Raising a lower bound for paired electrons, a few operators at a time: one B–C σ bond and two C–H σ bonds of the cation C=B[CH2+]

The cation C₂H₄B⁺ (SMILES C=B[CH2+], with its heavy atoms numbered from the left). Bond lengths in Å: B–C3 1.43; C3–H6, C3–H7 1.09. We keep 6 electrons in 6 localized RHF/6-31G orbitals, and freeze the other 14. Filled in the mean field: 1 = σ(B–C3), 2 = σ(C3–H6), 3 = σ(C3–H7). Empty: 4 = σ*(C3–H6), 5 = σ*(C3–H7), 6 = σ*(B–C3).

We keep only the states in which every orbital is empty or holds a pair (seniority zero), so that each orbital is a pseudospin. Let b_p remove the pair from orbital p, and n_p = b_p†b_p. Operators on different orbitals commute, b_p b_p = 0 and b_p b_p† = 1 − n_p. Then H = Σ ε_p n_p + Σ_(p<q) [V_pq n_p n_q + K_pq (b_p†b_q + b_q†b_p)], where ε is the energy of a pair, V the repulsion of two pairs and K the exchange integral. It is defined by these rounded values, in millihartree, and any others are zero.
ε1 = −6102, ε2 = −5873, ε3 = −5873, ε4 = −4039, ε5 = −4039, ε6 = −3785
V12 = 1651, V13 = 1651, V14 = 1604, V15 = 1604, V16 = 2257, V23 = 1658, V24 = 2243, V25 = 1614, V26 = 1648, V34 = 1614, V35 = 2243, V36 = 1648, V45 = 1573, V46 = 1601, V56 = 1601
K12 = 22, K13 = 22, K14 = 21, K15 = 21, K16 = 130, K23 = 21, K24 = 158, K25 = 20, K26 = 19, K34 = 20, K35 = 158, K36 = 19, K45 = 18, K46 = 18, K56 = 18

E₀ is the lowest energy of this H for 3 pairs. Leaving out states can only raise the energy, so a lower bound for this H is not one for the whole active space. ⟨H⟩ is linear in the moments, the expectation values of normal-ordered products. As H is real, we can take the state to be real, so that a product and its adjoint have the same moment. Minimizing ⟨H⟩ over all values of the moments that meet a chosen set of necessary conditions is a semidefinite program, and gives a lower bound (the moment or sum-of-squares hierarchy, or bootstrap).

The conditions that we impose are:
- Products of occupations have the moments of some probability distribution over determinants with 3 pairs. Any other moment has the box bounds ±0.5.
- The square O†O has ⟨O†O⟩ ≥ 0 for every real combination O of the operators in a chosen basis, so that their moment matrix ⟨A†B⟩ is positive semidefinite. The basis can hold products of b, b† and n on up to two orbitals. The matrix has a block for each change in the number of pairs: b (with nb), b† (with nb†), b†b (with 1, n and nn), bb and b†b†. A moment enters the program when it first appears in H or in a condition, so a larger basis can bring new unknowns. So we test a candidate on the known part of its matrix, leaving out the operators whose products with it are new moments.

This H is small enough to diagonalize, so we do that first. To make a trial state, we take the main kets of the exact lowest state, and optimize and round their amplitudes. This trial state, which we don't normalize, gives an upper bound. Its kets list the orbitals that hold a pair.
ψ = 500|1 2 3⟩ − 45|1 3 4⟩ − 45|1 2 5⟩ − 28|2 3 6⟩ + 4|1 4 5⟩ − 3|1 2 4⟩ − 3|2 3 4⟩ − 3|1 3 5⟩ − 3|2 3 5⟩ − 3|1 2 6⟩ − 3|1 3 6⟩ + 3|3 4 6⟩ + 3|2 5 6⟩
Its energy is U ≈ −12924.338, and its correlation energy, counted from its first ket, is 36. The orbitals hold 1.99, 1.98, 1.98, 0.02, 0.02 and 0.01 electrons. By the gap we mean U minus the lower bound, and by a gain or loss a rise or fall of the lower bound. We also use E₀ to judge our progress and decide when to stop.

We start with these operators in the basis:
Block b†: b1†, b2†, b3†, b4†, b5†, b6†
The bound is then −12969.0.

At each step we look for single operators or small groups that would rule out the current minimizer, and shortlist them, mainly by cheap estimates that use ψ. We try each candidate by solving again, and keep the one that raises the bound most per operator. Those that we show or work through are picked afterwards: the winner, and a sample that favours large gains and violations. Choices are made before rounding, and ties or very near ties are broken arbitrarily. Gains, losses and computed bounds follow from the rounded gaps, so a very small gain or loss shows as zero. Moments, matrix entries, weights and other diagnostics are each rounded from unrounded values, so they can disagree in the last digits, or show as zero when small. Numbers are computed in floating point unless they are called proved. Proved bounds are rounded outwards, and the windows between them come from the printed numbers, as do percentages. By the minimizer we mean the optimal moments, taken near their analytic centre if they aren't unique.

In tables, O combines the new operators, and perhaps some already in the basis, so that its square has a negative average at the minimizer.

Step 1. The gap is 44.7. We try 17 candidates, and show 8.
The off-diagonal moments that lower the minimizer's energy most, relative to ψ, are ⟨b4†b6⟩ = −0.5 (0.00 in ψ; coefficient 36 in ⟨H⟩, counting every term with this moment), ⟨b5†b6⟩ = −0.5 (0.00 in ψ; coefficient 36 in ⟨H⟩) and ⟨b4†b5⟩ = −0.49 (0.00 in ψ; coefficient 36 in ⟨H⟩).
add | O | ⟨O†O⟩ | in ψ | gain
n4, b4†b6 | n4 + b4†b6 | −1.0 | 0.01 | 14.7
b4, b5, b6 | b4 + b5 + b6 | −3.0 | 0.03 | 44.0
n4b5† | n4b5† + 0.4 b4† | −0.23 | 0.17 | 11.7
n5b4† | n5b4† + 0.4 b5† | −0.23 | 0.17 | 11.7
n4b6† | n4b6† + 0.4 b4† | −0.24 | 0.17 | 12.2
n4b6†, n6b4† | n4b6† + n6b4† | −1.0 | 0.01 | 14.7
n6b4† | n6b4† + 0.4 b6† | −0.24 | 0.16 | 13.2
n6b5† | n6b5† + 0.4 b6† | −0.24 | 0.16 | 13.2
We keep b4, b5 and b6.

The dual solution is a certificate: it writes ⟨H⟩ as the bound plus nonnegative terms, such as weighted squares. A term's slack is its value in ψ, so the slacks add up to the gap and show where the bound, or ψ, falls short. In a tight certificate, an operator's square can therefore have a large weight only if the operator nearly annihilates ψ. A certificate's split into squares isn't unique, so squares that we quote in different places can come from different splits. If a square averages to −v at the minimizer, forcing it up to zero should raise the bound by about kv²/2, where k is its stiffness. A new operator often gains more than that, since it allows other squares too. One extra solve gives the stiffness of every square: 1/k = gᵀ(∇²Φ)⁻¹g, where g is the gradient of that average with respect to the independent moments, and Φ = −μ Σ log det is the interior-point solver's barrier, summed over the blocks and scalar inequalities, at the central path's point with μ = gap/200. These estimates can be a poor guide, so we leave them out of a step's table, or its set of worked examples, if that has an estimate far above the gap.

Step 2. The gap is 0.681. We try 11 candidates, and show 3.
Terms with most slack, taking at most one from each block: the square of b6 + 0.96 b4 + 0.96 b5 with weight 16 has 0.37; the square of b2† + b3† + 0.55 b1† + 0.11 b4† + … with weight 798 has 0.12.
(a) The minimizer has ⟨b4†b5⟩ = −0.0065 (0.001 in ψ; coefficient 36 in ⟨H⟩), ⟨n2⟩ = 0.99, ⟨n4⟩ = 0.0083, ⟨n5⟩ = 0.008, ⟨b2†b4⟩ = −0.090 and ⟨b2†b5⟩ = −0.010. For O = b4 + 0.6 b5 + 0.1 b2,
⟨O†O⟩ = ⟨n4⟩ + 0.36⟨n5⟩ + 0.01⟨n2⟩ + 1.2⟨b4†b5⟩ + 0.2⟨b2†b4⟩ + 0.12⟨b2†b5⟩ = 0.0083 + 0.0029 + 0.0099 − 0.0078 − 0.0180 − 0.0012 = −0.0059, against 0.0037 in ψ.
Adding b2 would give the enlarged matrix the lowest eigenvalue −0.0053, whose eigenvector's square has stiffness 32000, which suggests a gain of 0.45. It gains 0.178.
(b) The minimizer has ⟨n3⟩ = 0.99, ⟨n5⟩ = 0.0083, ⟨b3†b4⟩ = −0.010 and ⟨b3†b5⟩ = −0.090. For O = b5 + 0.6 b4 + 0.1 b3,
⟨O†O⟩ = ⟨n5⟩ + 0.36⟨n4⟩ + 0.01⟨n3⟩ + 1.2⟨b4†b5⟩ + 0.2⟨b3†b5⟩ + 0.12⟨b3†b4⟩ = 0.0083 + 0.0030 + 0.0099 − 0.0078 − 0.0180 − 0.0012 = −0.0058, against 0.0037 in ψ.
Adding b3 would give eigenvalue −0.0053 and stiffness 32000, so we expect 0.45. It gains 0.178.
Gains from other candidates: b1 → 0.079.
We keep b2. To see why b4 and b2 go together, note that b4|1 3 4⟩ = b2|1 2 3⟩. These kets have amplitudes −45 and 500 in ψ, so they cancel in b4 + 0.09 b2. Its square averages to 0.000073 in ψ, against 0.0081 for b4 alone. The new certificate has b2 in the square of b4 + 0.5 b6 + 0.46 b5 + 0.1 b2, with weight 34.

Step 3. The gap is 0.503. We try 12 candidates, and show 6.
Slack in each block or other part of the certificate, leaving out any that rounds to zero: determinants 0.13, b 0.21, b† 0.16.
Terms with most slack: the square of b6 + 0.96 b4 + 0.77 b5 + 0.1 b2 with weight 20 has 0.21; the square of b3† + 0.65 b2† + 0.55 b1† + 0.1 b5† + … with weight 1074 has 0.10.
(a) The minimizer has ⟨b5†b6⟩ = −0.005 (0.001 in ψ; coefficient 36 in ⟨H⟩). For A = b5†b6 and B = n5,
⟨A†A⟩ = ⟨n6⟩ − ⟨n5n6⟩ = 0.0023
⟨A†B⟩ = ⟨b5†b6⟩ = −0.00504, ⟨B†B⟩ = ⟨n5⟩ = 0.0083
So O = A + 0.6B has ⟨O†O⟩ = −0.00076, against 0.0072 in ψ.
Adding n5 and b5†b6 would give eigenvalue −0.00061 and stiffness 6700, so we expect 0.001. They gain 0.000.
(b) The minimizer has ⟨b5†b6⟩ = −0.0050 (0.001 in ψ; coefficient 36 in ⟨H⟩), ⟨n3⟩ = 0.99, ⟨n5⟩ = 0.0083, ⟨n6⟩ = 0.003, ⟨b3†b5⟩ = −0.089 and ⟨b3†b6⟩ = −0.010. For O = b5 + 0.8 b6 + 0.1 b3,
⟨O†O⟩ = ⟨n5⟩ + 0.64⟨n6⟩ + 0.01⟨n3⟩ + 1.6⟨b5†b6⟩ + 0.2⟨b3†b5⟩ + 0.16⟨b3†b6⟩ = 0.0083 + 0.0019 + 0.0099 − 0.0080 − 0.0178 − 0.0016 = −0.0073, against 0.0027 in ψ.
Adding b3 would give eigenvalue −0.0049 and stiffness 120000, so we expect 1.4, except that a gain can't exceed the gap. It gains 0.190.
(c) The minimizer has ⟨n6⟩ = 0.0033 and ⟨n5n6⟩ = 0.0010. For O = n6b5† + 0.6 n5b6†,
⟨O†O⟩ = [⟨n6⟩ − ⟨n5n6⟩] + 0.36[⟨n5⟩ − ⟨n5n6⟩] + 1.2⟨b5†b6⟩ = 0.00230 + 0.00263 − 0.00600 = −0.00107, against 0.0072 in ψ.
Adding n5b6† and n6b5† would bring in 8 new moments, and give eigenvalue −0.00088 and stiffness 3800, so we expect 0.001. They gain 0.000.
Gains from other candidates: n5, b5†b6 and n2n6 → 0.000; b6†b5, n6 and n5n6 → 0.000; b1 → 0.150.
We keep b3. Note that b5|1 2 5⟩ = b3|1 2 3⟩. These kets have amplitudes −45 and 500 in ψ, so they cancel in b5 + 0.09 b3. Its square averages to 0.000073 in ψ, against 0.0081 for b5 alone. The new certificate has b3 in the square of b5 + 0.31 b4 + 0.22 b6 + 0.09 b3 + …, with weight 73.

Step 4. The gap is 0.313. We try 11 candidates, and show 6.
Terms with most slack: the square of b2† + b3† + 0.59 b1† + 0.1 b4† + … with weight 763 has 0.08; the square of b4 + b5 + 0.34 b6 + 0.1 b2 + … with weight 44 has 0.044; 1004⟨n1n2n6⟩ has 0.035.
(a) The minimizer has ⟨b3†b4⟩ = −0.009 (−0.006 in ψ; coefficient 40 in ⟨H⟩). For A = b3†b4 and B = n3,
⟨A†A⟩ = ⟨n4⟩ − ⟨n3n4⟩ = 0
⟨A†B⟩ = ⟨b3†b4⟩ = −0.0095, ⟨B†B⟩ = ⟨n3⟩ = 0.99
So O = A + 0.01B has ⟨O†O⟩ = −0.000091, against 0.000079 in ψ.
Adding n3 and b3†b4 would give eigenvalue −0.000090 and stiffness 5300, so we expect less than 0.001. They gain 0.001.
(b) The minimizer has ⟨b4†b6⟩ = 0.00042 (0.0009 in ψ; coefficient 36 in ⟨H⟩), ⟨b2†b6⟩ = −0.0095 (−0.006 in ψ; coefficient 38 in ⟨H⟩), ⟨n1⟩ = 1.00, ⟨n2⟩ = 0.99, ⟨n4⟩ = 0.0081, ⟨n6⟩ = 0.0033, ⟨b1†b2⟩ = 0.00, ⟨b1†b4⟩ = −0.008, ⟨b1†b6⟩ = −0.056 and ⟨b2†b4⟩ = −0.0888. For O = b4 + b6 + 0.1 b2 + 0.06 b1,
⟨O†O⟩ = ⟨n4⟩ + ⟨n6⟩ + 0.01⟨n2⟩ + 0.0036⟨n1⟩ + 2⟨b4†b6⟩ + 0.2⟨b2†b4⟩ + 0.12⟨b1†b4⟩ + 0.2⟨b2†b6⟩ + 0.12⟨b1†b6⟩ + 0.012⟨b1†b2⟩ = 0.02490 (diagonal) − 0.02650 (cross terms) = −0.00160, against 0.00016 in ψ.
Adding b1 would give eigenvalue −0.0014 and stiffness 290000, so we expect 0.28. It gains 0.062.
(c) The minimizer has ⟨b3†b4⟩ = −0.009 (−0.006 in ψ; coefficient 40 in ⟨H⟩). For A = n4b3† and B = b4†,
⟨A†A⟩ = ⟨n4⟩ − ⟨n3n4⟩ = 0
⟨A†B⟩ = ⟨b3†b4⟩ = −0.0095, ⟨B†B⟩ = 1 − ⟨n4⟩ = 0.99
So O = A + 0.01B has ⟨O†O⟩ = −0.000091, against 0.000079 in ψ.
Adding n4b3† would bring in 4 new moments, and give eigenvalue −0.000091 and stiffness 5100, so we expect less than 0.001. It gains 0.001.
Gains from other candidates: n2 and b2†b5 → 0.001; b4†b3, n4 and n3n4 → 0.001; n3b4 → 0.001.
We keep b1. Note that b6|2 3 6⟩ = b1|1 2 3⟩. These kets have amplitudes −28 and 500 in ψ, so they cancel in b6 + 0.056 b1. Its square averages to 0.000073 in ψ, against 0.0032 for b6 alone. The new certificate has b1 in the square of b6 + 0.14 b4 + 0.14 b5 + 0.06 b1 + …, with weight 1026, and its cross terms with b1 supply 119 of the coefficient 260 of ⟨b1†b6⟩ in ⟨H⟩.

Step 5. The gap is 0.251. We try 10 candidates, and show 7.
Off the diagonal, the energy is lowered most by ⟨b2†b5⟩ = −0.009 (−0.006 in ψ; coefficient 40 in ⟨H⟩), ⟨b3†b4⟩ = −0.009 (−0.006 in ψ; coefficient 40 in ⟨H⟩), ⟨b1†b4⟩ = −0.0084 (−0.0059 in ψ; coefficient 42 in ⟨H⟩) and ⟨b1†b5⟩ = −0.0084 (−0.0059 in ψ; coefficient 42 in ⟨H⟩).
Gains from some candidates: the constant and b3†b4 → 0.000; n2 and b2†b5 → 0.000; b4†b3, n4 and n3n4 → 0.000; n2b5 → 0.000; n3b4 → 0.000; n5b2† → 0.000; n4b3† → 0.000.
A larger group can help where its members can't. So when progress is slow, we may also add many of a block's operators at once, and repeatedly drop those that the certificate needs least. Of the groups along the way that are small enough for one step (never over 14) and keep over 15% of the gain that the pruning starts with, we take the one that gains most per operator. Blocks that lack fewer than four operators are left out. A dash means that the operators added gain too little to be worth pruning, or that pruning left no such group. In block b†b the pruning starts from only 40 of the missing operators.
block | missing operators | gain from all | group left by pruning | its gain | per operator
b†b | 52 | 0.228 | b2†b3, b2†b4, b3†b2, b3†b4, b4†b3, n2n4 | 0.048 | 0.0080
b | 30 | 0.228 | n3b1, n3b2, n3b5 | 0.140 | 0.047
b† | 30 | 0.228 | n2b4†, n2b5†, n2b6†, n3b4†, n3b5†, n3b6†, n4b5†, n5b4†, n4b6†, n6b4†, n5b6†, n6b5† | 0.221 | 0.018
bb | 15 | 0.000 | – | – | –
b†b† | 15 | 0.000 | – | – | –
We keep n3b1, n3b2 and n3b5.

Step 6. The gap is 0.111. We try 18 candidates, and show 10.
Slack by part: determinants 0.045, b 0.059, b† 0.007.
Terms with most slack: the square of b4 − 0.31 b6 + 0.11 b5 + 0.1 n3b5 + … with weight 1545 has 0.030; 632⟨n1n3n6⟩ has 0.022; 616⟨n2n3n4⟩ has 0.022.
add | lowest eigenvector of the enlarged matrix | eigenvalue −v | eigenvector's square in ψ | k | kv²/2 | gain
b1†b3, b2†b3 | 0.8 b1†b3 + 0.6 b2†b3 | −0.0015 | 0.0056 | 210 | <0.001 | 0.000
b1†b3, b2†b3, b4†b3 | 0.8 b2†b3 + 0.6 b1†b3 + 0.07 b4†b3 | −0.0060 | 0.0017 | 200 | 0.004 | 0.002
b1†b3, b2†b3, b6†b3 | 0.9 b1†b3 + 0.5 b2†b3 + 0.05 b6†b3 | −0.0041 | 0.0026 | 240 | 0.002 | 0.001
n1b2 | 0.6 b2 − 0.5 n1b2 + 0.4 n3b1 − 0.4 b1 + … | −0.0022 | 0.0023 | 600 | 0.001 | 0.001
n3b1† | 0.7 b2† + 0.7 n3b1† + 0.07 b4† + 0.04 b6† + … | −0.0079 | 0.00002 | 190 | 0.006 | 0.007
n3b1†, n3b2† | 0.6 n3b1† + 0.6 n3b2† + 0.4 b1† + 0.4 b2† + … | −0.013 | <0.0001 | 74 | 0.006 | 0.012
n3b2† | 0.7 b1† + 0.7 n3b2† + 0.07 b4† + 0.04 b6† + … | −0.0079 | 0.00004 | 180 | 0.006 | 0.007
n5b2† | n5b2† + … | −0.000052 | 0.000065 | 13000 | <0.001 | 0.000
n3b5† | 0.5 b1† + 0.5 b2† + 0.5 b5† − 0.5 n3b5† + … | −0.00027 | 0.000021 | 260000 | 0.009 | 0.011
b1†b3†, b2†b3† | 0.7 b1†b3† − 0.7 b2†b3† | −0.0080 | 0.00005 | 160 | 0.005 | 0.002
We keep n3b5†.

Step 7. The gap is 0.100. We try 26 candidates, and show 6.
Gains from some candidates: b1†b3, b2†b3 and b4†b3 → 0.001; b1†b3, b2†b3 and b6†b3 → 0.001; n1b2 → 0.000; n3b1† → 0.001; n3b1† and n3b2† → 0.001; n3b2† → 0.001.
We again add many operators at once and prune them. In block b†b the pruning starts from only 40 of the missing operators.
block | missing operators | gain from all | group left by pruning | its gain | per operator
b†b | 52 | 0.077 | – | – | –
b | 27 | 0.077 | n2b5, n2b6, n3b4, n3b6, n4b2, n4b5, n4b6, n5b4, n5b6 | 0.064 | 0.0071
b† | 29 | 0.077 | n1b3†, n3b1†, n1b5†, n3b2†, n2b4†, n2b5†, n2b6†, n3b4†, n3b6†, n6b3†, n4b5†, n5b4†, n4b6†, n5b6† | 0.014 | 0.0010
bb | 15 | 0.000 | – | – | –
b†b† | 15 | 0.001 | – | – | –
We keep n2b5, n2b6, n3b4, n3b6, n4b2, n4b5, n4b6, n5b4 and n5b6.

With 19 operators added, the bound is −12924.374 and the gap is 0.036. We stop here, because little is left to gain in this way.

Gains from completing one block: b†b → 0.013; b → 0.013; b† → 0.013; bb → 0.007; b†b† → 0.010.
Putting every allowed operator into the basis would leave a gap of 0.023.

The sum-of-squares certificate for the conditions that we chose, rounded to rational numbers and verified in exact arithmetic, proves E₀ ≥ −12924.374. These are some of its main squares:
weight | operator | slack
5441 | b6 − 0.6 n3b6 − 0.45 n4b6 − 0.41 n2b6 + … | 0.002
2842 | n3b5 + 0.41 n3b4 − 0.38 b4 − 0.33 b5 + … | 0.004
1738 | n3b6 − 0.2 n4b6 − 0.18 n2b6 − 0.17 n5b6 + … | 0.002
1579 | n3b4 − 0.44 b4 + 0.2 b5 + 0.09 n3b2 + … | 0.004
1183 | b4 − 0.17 b5 + 0.11 n4b6 − 0.1 n4b2 + … | 0.005
488 | b3† + 0.17 n3b5† − 0.08 b5† + 0.04 b2† + … | 0.002
Note that n3b4|1 3 4⟩ = n3b2|1 2 3⟩. These kets have amplitudes −45 and 500 in ψ, so they cancel in n3b4 + 0.09 n3b2. Its square averages to 0.000037 in ψ, against 0.0080 for n3b4 alone.

With the trial state, we have proved −12924.374 ≤ E₀ ≤ −12924.337, a window of 0.037, or 0.10% of ψ's correlation energy. Our earlier diagonalization gave E₀ ≈ −12924.361, so the lower bound is off by 0.013 and the upper by 0.024.